Lehmann's bounds on two ¹A₁g levels of two electrons on six charges 2/3 (regular hexagon, R = 2.5 bohr)

Two electrons move in the continuum around fixed point charges: X(1), X(2), X(3), X(4), X(5) and X(6) go round a regular hexagon of side R, where R = 2.5. In atomic units Ĥ = h₁ + h₂ + 1/r₁₂, with h = −∇²/2 − (2/3)/r_X(1) − (2/3)/r_X(2) − (2/3)/r_X(3) − (2/3)/r_X(4) − (2/3)/r_X(5) − (2/3)/r_X(6). Energies omit the Coulomb energy among the centres, 6·(4/9)/2.5 + 6·(4/9)/4.33 + 3·(4/9)/5 ≈ 1.949. The point group is D6h, with X(1) at (2.50, 0, 0) and the others placed by symmetry. In the sector ¹A₁g (totally symmetric), the levels are E₀ ≤ E₁ ≤ …, with each multiplet counted once. Enclose the lowest few together.

Energy bounds are rounded outwards (lower ones and ρ down, upper ones up), and certified gaps are rounded up. The height above E₀ and its percentage come from the printed bounds.

The states of h below −0.427 are counted by the eigenvalues above 1 of its Birman–Schwinger kernel. Expanding that in 1224 Sturmians, with a bound on the rest, shows that eigenvalue number 24 is at most 0.964, so there are only 23: 4×a₁g + 3×e₁u + 2×e₂g + 3×a₂u + e₁g + b₁u + b₂u + e₂u. Gaussian orbitals |i⟩ approximate those, and e₁g + a₁g + b₁u + e₁u + b₂u more allow for correlation. Bounds on their residuals prove h ≥ Σ eᵢ|i⟩⟨i| − 0.427(1 − P), where P projects on all 30. These are the main ones used below, with their radius about the centre of charge and their e:

orbital | √⟨r²⟩ | e
1a₁g | 2.40 | −1.3654
1e₁u | 2.83 | −1.1687
1e₂g | 3.29 | −0.8950
2a₁g | 3.7 | −0.7719
3a₁g | 4.3 | −0.6441
2e₁u | 5.2 | −0.5947
4a₁g | 6.5 | −0.4619

Without repulsion a configuration has its bare energy, the sum of its e. A state with an electron outside P is only known to lie above −1.3654 − 0.427 = −1.7924, a ceiling on every bound from these orbitals. Bazley's projection restores part of the repulsion: by Cauchy–Schwarz, 1/r₁₂ is at least the operator that is (Q r₁₂ Q)⁻¹ on a set Q of configurations and 0 elsewhere, so that replacement lowers every level.

Alone in Q, a configuration is lifted by 1/⟨r₁₂⟩, which is less than its true ⟨1/r₁₂⟩, while the others stay at their bare energies. The lowest few are:

sector | configuration | bare | ⟨r₁₂⟩ | bare + 1/⟨r₁₂⟩ | ⟨1/r₁₂⟩
¹A₁g | (1a₁g)² | −1.3654 − 1.3654 = −2.7308 | 3.133 | −2.41 | 0.409
¹A₁g | (1e₁u)² | −1.1687 − 1.1687 = −2.3374 | 3.567 | −2.06 | 0.415
¹A₁g | 1a₁g 2a₁g | −1.3654 − 0.7719 = −2.1373 | 3.898 | −1.88 | 0.371
¹A₁g | 1a₁g 3a₁g | −1.3654 − 0.6441 = −2.0095 | 4.649 | −1.79 | 0.264
¹A₁g | 1a₁g 4a₁g | −1.3654 − 0.4619 = −1.8273 | 6.458 | −1.67 | 0.215
¹A₁g | (1e₂g)² | −0.8950 − 0.8950 = −1.7900 | 4.249 | −1.55 | 0.340
¹A₁g | 1e₁u 2e₁u | −1.1687 − 0.5947 = −1.7634 | 5.341 | −1.58 | 0.277

That projection supplies a ρ ≤ Eₙ. Take the lowest n Ritz functions ψ of K correlated Gaussians, with upper bounds λ and residuals r = (Ĥ − λ)ψ. If their matrix of (Ĥ − x)(Ĥ − ρ) has k negative eigenvalues, then at least k levels lie between x and ρ, so Eₙ₋ₖ > x. That is Lehmann's bound. Even with half its kinetic energy, h is certified to stay above −1.65. So with T the electrons' kinetic energy and any s > 0, Ĥ + c ≥ (T + s)/2 for c = 3.3 + s/2. Dividing the product by Ĥ + c gives a weighted bound, in which (ρ + c)μ takes the place of ‖r‖² when x is near λ, for a certified μ ≥ 2⟨r|(T + s)⁻¹|r⟩. For comparison, "one by one" estimates the gap from applying that to single functions from the top down, each taking as its ρ the better of the result for the level above and Bazley's bound on it.

¹A₁g has 5·6/2 (a₁g⊗a₁g) + 4·5/2 (e₁u⊗e₁u) + 2·3/2 (e₂g⊗e₂g) + 3·4/2 (a₂u⊗a₂u) + 2·3/2 (e₁g⊗e₁g) + 2·3/2 (b₁u⊗b₁u) + 2·3/2 (b₂u⊗b₂u) + 1·2/2 (e₂u⊗e₂u) = 44 configurations. With Q made from the lowest orbitals:

orbitals | size of Q | E₀ ≥ | E₁ ≥ | E₂ ≥
1 | 1 | −2.4117 | −2.3374 | −2.1373
3 | 2 | −2.4063 | −2.1373 | −2.0095
5 | 3 | −2.4058 | −2.1373 | −2.0095
6 | 4 | −2.4046 | −2.1373 | −2.0095
9 | 7 | −2.3976 | −2.0095 | −1.9941
13 | 13 | −2.3965 | −1.9875 | −1.8499
23 | 29 | −2.3951 | −1.9851 | −1.8463
26 | 36 | −2.3941 | −1.9836 | −1.8459
30 | 44 | −2.3936 | −1.9789 | −1.8447

Take n = 2, ρ = −1.845, s = 0.5 and c = 3.55. In brackets is each Ritz value's gap to its weighted lower bound, with both rounded outwards:

K | λ₀ | λ₁ | seconds
4 | −2.374 (0.184) | −1.942 (0.480) | 0.7
8 | −2.3853 (0.0245) | −1.960 (0.145) | 1.6
16 | −2.3878 (0.0069) | −1.964 (0.036) | 4.7
32 | −2.3885 (0.0011) | −1.9650 (0.0062) | 14
64 | −2.38867 (0.00015) | −1.96518 (0.00089) | 53
128 | −2.388691 (0.000017) | −1.965208 (0.000099) | 190

At K = 128, the certified gaps compare with the estimates from the matrix's diagonal alone:

level | ‖r‖²/(ρ − λ) | unweighted gap | μ(ρ + c)/(ρ − λ) | weighted gap | one by one
E₀ | 0.00511/0.543691 ≈ 0.0094 | 0.0095 | 5.01×10⁻⁶·1.705/0.543691 ≈ 1.6×10⁻⁵ | 0.000017 | 1.9×10⁻⁵
E₁ | 0.00594/0.120208 ≈ 0.049 | 0.050 | 6.88×10⁻⁶·1.705/0.120208 ≈ 9.8×10⁻⁵ | 0.000099 | 9.8×10⁻⁵

level | leading configurations (uncertified) | best enclosure | height above E₀
E₀ | (1a₁g)² 89%, (1e₁u)² 8% | [−2.388708, −2.388691] | —
E₁ | (1e₁u)² 79%, (1a₁g)² 7% | [−1.965307, −1.965208] | [0.423384, 0.423500] (±0.014%)